Density-matrix conditions for a seven-site cluster with 12 bonds in the Hubbard model

The seven sites have one orbital each, and the 12 bonds are 1–2–3–4, 5–6, 1–3, 1–4, 1–5, 1–7, 2–4, 2–7, 3–5 and 3–6. The Hamiltonian is H = −Σ tᵢⱼhᵢⱼ + U Σ nᵢ↑nᵢ↓, where hᵢⱼ = Σσ (c†ᵢσ cⱼσ + h.c.) hops along a bond. The hopping tᵢⱼ is 2 on 1–4, and 1 on the other bonds, with U = 6.

We bound E₀, the lowest energy of this finite lattice model with seven electrons and any spin, by minimizing ⟨H⟩ under conditions that every two-electron density matrix obeys. The dual solutions are verified in interval arithmetic.

Bounds are rounded outwards (lower ones down, upper ones up, after a tiny safety margin that can shift even round values). Gaps, gains and their percentages come from the printed numbers.

The one-electron levels are −4.181, −1.404, −0.162, 0.447, 1.123, 1.677 and 2.500, so seven free electrons leave an open shell, with one in the orbital at 0.447. The best determinant found gives E₀ ≤ −3.650 and a Lanczos vector of spin 1/2 over 1225 determinants gives E₀ ≤ −4.509, a correlation energy of 0.859.

Averaged over spin rotations, the one- and two-electron density matrices have 665 distinct entries, which fix ⟨H⟩ and are tied by ⟨Σnᵢ⟩ = 7 and ⟨c†c(Σnᵢ − 7)⟩ = 0. Condition D asks for ⟨A†A⟩ ≥ 0 for every combination A of products cc, which gives blocks of 28 singlet and 21 triplet pairs. Alone, it lets all 21 electron pairs take the ground state of two electrons with the one-body terms divided by 6. That energy is at least −1.1463 for a singlet and −0.9309 for a triplet, so E₀ ≥ 21×(−1.1463) = −24.0723. This puts 6.19 electrons in one orbital.

Q does the same for c†c†, and G for c†c less a constant, with 49 charge and 49 spin operators. T1 and T2 ask for ⟨A†A + AA†⟩ ≥ 0 with A made of ccc or of c†cc, in which three-electron terms cancel; T2 has 343 spin-½ and 147 spin-3/2 operators.

conditions | largest block | seconds | E₀ ≥ | gap/correlation energy
DQ | 28 | 0.3 | −6.488 | 230%
DG | 49 | 0.6 | −5.238 | 85%
DQG | 49 | 0.7 | −5.115 | 71%
DQG + T1 | 112 | 1.6 | −4.776 | 31%
DQG + T2 terms within a bond | 79 | 0.8 | −5.074 | 66%
DQG + T2 terms on any two sites | 133 | 0.9 | −4.911 | 47%
DQG + T1 + T2 | 343 | 12 | −4.654 | 17%
DQG at Sᶻ = ½, without the spin average | 97 | 6.2 | −4.972 | 54%

The optima found violate the missing conditions by these lowest eigenvalues, for A with a unit vector of coefficients over distinct products of spin orbitals.

optimum | Q (singlet, triplet) | G (charge, spin) | T1 (spin ½, 3/2) | T2 (spin ½, 3/2)
D | −2.3, −2.3 | −3.1, −15 | −2.4, −2.4 | −15, −15
DQ | imposed | −0.42, −0.45 | −0.17, −0.14 | −0.52, −0.53
DG | −0.058, −0.0094 | imposed | −0.13, −0.050 | −0.16, −0.083
DQG | imposed | imposed | −0.081, −0.052 | −0.11, −0.079
DQG + T1 | imposed | imposed | imposed | −0.020, −0.026

A most violated T2 operator at the DQG optimum has 1%, 57% and 42% of its weight on one, two and three sites. Of the 0.461 that T1 and T2 gain together, T1 alone brings 74% and T2 within bonds 9%. Taking one block out of DQG lowers its unrounded bound by 0.277 for G's spin block, 0.119 for Q's singlets, 0.113 for D's singlets, 0.079 for G's charge block and 0.002 for Q's triplets, and by under 0.001 for D's triplets. Some of the uncertified optimal moments compare with the trial state's as follows.

moment | DQ | DQG | all five | trial state
⟨n₁⟩ | 0.987 | 0.978 | 0.982 | 0.978
⟨n₂⟩ | 1.009 | 1.015 | 1.022 | 1.020
⟨n₃⟩ | 0.986 | 0.992 | 1.013 | 1.026
⟨n₄⟩ | 1.003 | 0.990 | 0.980 | 0.980
⟨n₅⟩ | 1.000 | 1.009 | 1.012 | 1.015
⟨n₁↑n₁↓⟩ | 0.056 | 0.089 | 0.106 | 0.110
⟨n₂↑n₂↓⟩ | 0.055 | 0.063 | 0.072 | 0.069
⟨n₃↑n₃↓⟩ | 0.045 | 0.065 | 0.077 | 0.079
⟨n₄↑n₄↓⟩ | 0.059 | 0.084 | 0.095 | 0.100
⟨n₅↑n₅↓⟩ | 0.044 | 0.062 | 0.064 | 0.059
⟨h₁₂⟩ | 0.281 | 0.277 | 0.207 | 0.202
⟨h₁₃⟩ | 0.225 | 0.249 | 0.215 | 0.220
⟨h₁₄⟩ | 1.328 | 1.180 | 1.357 | 1.469
⟨h₁₅⟩ | 0.512 | 0.571 | 0.524 | 0.450
⟨h₁₇⟩ | 0.265 | 0.467 | 0.316 | 0.207
⟨S₁·S₂⟩ | −0.034 | 0.046 | 0.042 | 0.031
⟨S₁·S₃⟩ | 0.007 | 0.041 | 0.019 | 0.003
⟨S₁·S₄⟩ | −0.843 | −0.399 | −0.464 | −0.512
⟨S₁·S₅⟩ | −0.177 | −0.131 | −0.120 | −0.081
natural occupation 3 | 1.646 | 1.319 | 1.411 | 1.469
natural occupation 4 | 0.987 | 1.101 | 1.021 | 1.014
natural occupation 5 | 0.326 | 0.505 | 0.496 | 0.497

As U varies, the first three rungs give these lower bounds.

U | best determinant | trial spin | E₀ ≤ | DQ | DG | DQG | last gap/correlation energy
−4 | −18.845 | 1/2 | −19.535 | −84.001 | −20.814 | −20.672 | 165%
1 | −9.280 | 1/2 | −9.364 | −9.604 | −9.424 | −9.410 | 55%
2 | −7.561 | 1/2 | −7.915 | −8.611 | −8.146 | −8.088 | 49%
4 | −4.986 | 1/2 | −5.804 | −7.331 | −6.388 | −6.273 | 57%
8 | −2.845 | 1/2 | −3.662 | −5.860 | −4.424 | −4.303 | 78%
16 | −1.480 | 1/2 | −2.042 | −4.326 | −2.675 | −2.585 | 97%